Delsarte–Yudin bounds for 34 particles on the sphere S²² with the image-screened repulsion 1/r − 1/√(r² + 2.25)

N = 34 classical particles lie on the unit sphere in ℝ²³, and r is the chord between two. The energy E sums 1/r − 1/√(r² + 2.25) over all 561 pairs, and E₀ is its minimum.

Bounds are rounded outwards (lower ones down, upper ones up). Gaps come from the printed bounds.

Write 1/r − 1/√(r² + 2.25) as f(t), with t = x·y = 1 − r²/2. The zonal polynomials of S²² are P₁ = t, P₂ = (23t² − 1)/22, P₃ = (25t³ − 3t)/22, P₄ = (225t⁴ − 50t² + 1)/176, … By the addition theorem, each structure factor S_k = 1 + (1/17) Σ_pairs P_k(t) is a sum of squares. For h = Σ c_k P_k,
E = 578 c₀ − 17 h(1) + Σ_pairs (f − h) + 17 Σ_(k≥1) c_k S_k,
so E₀ ≥ 578 c₀ − 17 h(1) if h ≤ f and c₁, c₂, … ≥ 0.

Where should h touch f? The uniform moments are ⟨t^j⟩ = 0, 1/23, 0, … If S₁ to S_m vanished, a particle's 33 partners would have Σ t^j = 34⟨t^j⟩ − 1 = −1, 11/23, −1, … up to j = m. Rule m, the Gauss or Radau quadrature for these sums, puts w partners at each root t of a polynomial. As f's derivatives are nonnegative, its Hermite interpolant there is an h ≤ f. Each has c_k ≥ 0, and proves E₀ ≥ 17 Σ w f. The last column is the rule's own 1 + Σ w P_(m+1)(t), which no real configuration can make negative. All entries are calculated from the unrounded t and w.
m | polynomial | t (w) | f(t) | lower bound | S_(m+1)
1 | 33t + 1 | −1/33 (33) | 0.2150 | 120.60 | −0.47
2 | (t + 1)(184t + 3) | −1 (0.47), −0.016 (32.53) | 0.1000, 0.2182 | 121.461 | 0.60
At m = 3, 115t² + 253t + 6 has a root outside (−1, 1). Rule 2 has S₄ = 1.7, S₅ = 0.52, S₆ = 1.4, S₇ = 0.53, S₈ = 1.5, and nothing negative up to k = 14, so by duality those degrees add nothing.

For an explicit h of degree 2, round the nodes to −1, 0, 0 (doubled where h is tangent). Calculated unrounded and shown to 6 decimals, f's divided differences are
order 0: 0.1, 0.222036, 0.222036
order 1: 0.122036, 0.239419
order 2: 0.117383
h = 0.1 + 0.122036(t + 1) + 0.117383(t + 1)t
= 0.222036 + 0.239419t + 0.117383t²
= 0.227139 + 0.239419 P₁ + 0.11228 P₂.
Here f − h = (t + 1)t² f⁽³⁾(ξ)/6 ≥ 0, h(1) = 0.578838 and E₀ ≥ 121.44.

The best of 1000 numerical descents has, numerically, 2 kinds of site (30 + 4). Its pairs lie at t = −1/2 (×30), −1/3 (×6), 0 (×525), where f = 0.1409, 0.1614, 0.2220. Its verified energy gives 121.461 ≤ E₀ ≤ 121.765. Random positions average 130.705, so the correlation energy (the amount that the upper bound saves) is 8.940. Relative to the correlation energy, the gap is 13% at degree 1 and 3.4% at 2.

Of the remaining gap of 0.304, Σ (f − h) supplies 98.6% (all shares are uncertified, and from unrounded values). Here the trial's pairs are assigned to the relaxed optimum's nearest shell in t:
r | partners, relaxed | partners, trial | share of gap
1.426 | 32.5 | 33 | 98.6%
2.000 | 0.47 | 0 | 0%
The S_k supply 1.4%. Forbidding P_k at degree 2 adds the last column to the relative gap. A 0 means zero within the solvers' tolerance.
k | c_k | relaxed S_k | trial S_k | share of gap | loss
1 | 0.236 | 0 | 0 | 0% | 731%
2 | 0.109 | 0 | 0.0022 | 1.4% | 9.6%

No slack term can exceed the gap, so a ground state has every r ≥ 0.73 (by interval bounds on the last f − h; the trial's least is 1.414) and S₁ ≤ 0.304/(17c₁) ≤ 0.076, or |Σx| ≤ 1.7.